Completing the square for a sextic potential in three dimensions

(a) A particle in three dimensions has H = −∇² + V with V = 9r⁶ + r⁴/4 + 4r² (ħ²/2m = 1). E₀ is its lowest energy. Bound E₀ from below by factorizing H, and from above by a trial state.
(b) As in (a), with V = 9r⁶ + r⁴/4 + 9r².

Bounds are rounded outwards (lower ones down, upper ones up). Gaps, and the percentages by which bounds miss, come from the rounded numbers as printed.

(a) The ground state has no node, so work among radial states. Here ∇²ψ = ψ″ + 2ψ′/r, with weight r².

For real W(r), integrating ‖ψ′ + Wψ‖² by parts gives H = A†A + U, with A = d/dr + W and U = V + div W − W², where div W = W′ + 2W/r (it is enough to treat ψ that vanish near r = 0). As A†A ≥ 0, E₀ ≥ inf U, and a number lies under U if the difference can be written with no negative term.

With W = ar, U = 9r⁶ + r⁴/4 + (4 − a²)r² + 3a, and inf U is largest near a = 3.19. For W = 3r,
  div W = 9 and W² = 9r²
  U = 9r⁶ + r⁴/4 − 5r² + 9
  U − 38/5 = 9r⁶ + r⁴/4 − 5r² + 7/5 = (r² − 2/5)²(9r² + 77/20) + (18/5)(r² − 7/15)² ≥ 0
so E₀ ≥ 38/5 = 7.6.

With W = br³ + ar, U = (9 − b²)r⁶ + (1/4 − 2ab)r⁴ + (−a² + 5b + 4)r² + 3a, and inf U is largest near a = 2.96 and b = 1.50. For W = 3r³/2 + 59r/20,
  div W = 15r²/2 + 177/20 and W² = 9r⁶/4 + 177r⁴/20 + 3481r²/400
  U = 27r⁶/4 − 43r⁴/5 + 1119r²/400 + 177/20
  U − 177/20 = 27r⁶/4 − 43r⁴/5 + 1119r²/400 = (27/4)r²(r² − 86/135)² + 629r²/10800 ≥ 0
so E₀ ≥ 177/20 = 8.85.

Upper bound. The mean energy of any trial state is at least E₀. The state ψ = e^(−ar²/2) has ⟨rⁿ⁺²⟩/⟨rⁿ⟩ = (n + 3)/(2a), and kinetic energy 3a/2. So ⟨H⟩ = 3a/2 + 945/(8a³) + 15/(16a²) + 6/a, which has a minimum near a = 4.20, and a = 4 gives E₀ ≤ 6 + 945/512 + 15/256 + 3/2 = 4815/512 < 9.405.

A more flexible state does better. Take ψ = (1 + 2r²)φ with φ = e^(−3r²), so that ψ′/φ = −12r³ − 2r. Averaging over the normalized φ², ⟨rⁿ⁺²⟩/⟨rⁿ⟩ = (n + 3)/12, so ⟨r²⟩ = 1/4, ⟨r⁴⟩ = 5/48, ⟨r⁶⟩ = 35/576, ⟨r⁸⟩ = 35/768 and ⟨r¹⁰⟩ = 385/9216. Then
  norm = ⟨4r⁴ + 4r² + 1⟩ = 5/12 + 1 + 1 = 29/12
  kinetic = ⟨144r⁶ + 48r⁴ + 4r²⟩ = 35/4 + 5 + 1 = 59/4
  potential = ⟨36r¹⁰ + 37r⁸ + 26r⁶ + 65r⁴/4 + 4r²⟩ = 385/256 + 1295/768 + 455/288 + 325/192 + 1 = 8597/1152
and E₀ ≤ (59/4 + 8597/1152)/(29/12) = 25589/2784 < 9.192.

So 8.850 ≤ E₀ ≤ 9.192, a gap of 3.7% of the zero-point energy. Numerically (uncertified) E₀ ≈ 9.1573. On the same scale the lower bounds 7.600 and 8.850 miss it by 17% and 3.4%, and the upper bounds 9.405 and 9.192 by 2.7% and 0.38%. In the numerical state, and for the last W, ⟨A†A⟩ makes up 5% of E₀ − 177/20 and ⟨U − 177/20⟩ the other 95%.

(b) With W = ar, U = 9r⁶ + r⁴/4 + (9 − a²)r² + 3a, and inf U is largest near a = 3.69. For W = 4r,
  div W = 12 and W² = 16r²
  U = 9r⁶ + r⁴/4 − 7r² + 12
  U − 29/3 = 9r⁶ + r⁴/4 − 7r² + 7/3 = (r² − 1/2)²(9r² + 37/4) + 1/48 ≥ 0
so E₀ ≥ 29/3 > 9.666.

With W = br³ + ar, U = (9 − b²)r⁶ + (1/4 − 2ab)r⁴ + (−a² + 5b + 9)r² + 3a, and inf U is largest near a = 3.57 and b = 1.25. For W = 5r³/4 + 43r/12,
  div W = 25r²/4 + 43/4 and W² = 25r⁶/16 + 215r⁴/24 + 1849r²/144
  U = 119r⁶/16 − 209r⁴/24 + 347r²/144 + 43/4
  U − 32/3 = 119r⁶/16 − 209r⁴/24 + 347r²/144 + 1/12 = (r² − 3/5)²(119r²/16 + 419/2160) + (49/2160)(r² − 27/35)² ≥ 0
so E₀ ≥ 32/3 > 10.666.

Upper bound. The state ψ = e^(−ar²/2) has ⟨rⁿ⁺²⟩/⟨rⁿ⟩ = (n + 3)/(2a), and kinetic energy 3a/2. So ⟨H⟩ = 3a/2 + 945/(8a³) + 15/(16a²) + 27/(2a), which has a minimum near a = 4.55, and a = 9/2 gives E₀ ≤ 27/4 + 35/27 + 5/108 + 3 = 599/54 < 11.093.

A more flexible state does better. Take ψ = (1 + 4r²/3)φ with φ = e^(−3r²), so that ψ′/φ = −8r³ − 10r/3. Averaging over the normalized φ², ⟨rⁿ⁺²⟩/⟨rⁿ⟩ = (n + 3)/12, so ⟨r²⟩ = 1/4, ⟨r⁴⟩ = 5/48, ⟨r⁶⟩ = 35/576, ⟨r⁸⟩ = 35/768 and ⟨r¹⁰⟩ = 385/9216. Then
  norm = ⟨16r⁴/9 + 8r²/3 + 1⟩ = 5/27 + 2/3 + 1 = 50/27
  kinetic = ⟨64r⁶ + 160r⁴/3 + 100r²/9⟩ = 35/9 + 50/9 + 25/9 = 110/9
  potential = ⟨16r¹⁰ + 220r⁸/9 + 77r⁶/3 + 97r⁴/4 + 9r²⟩ = 385/576 + 1925/1728 + 2695/1728 + 485/192 + 9/4 = 1169/144
and E₀ ≤ (110/9 + 1169/144)/(50/27) = 8787/800 < 10.984.

So 10.666 ≤ E₀ ≤ 10.984, a gap of 2.9% of the zero-point energy. Numerically (uncertified) E₀ ≈ 10.9553. On the same scale the lower bounds 9.666 and 10.666 miss it by 12% and 2.6%, and the upper bounds 11.093 and 10.984 by 1.3% and 0.26%. In the numerical state, and for the last W, ⟨A†A⟩ makes up 5% of E₀ − 32/3 and ⟨U − 32/3⟩ the other 95%.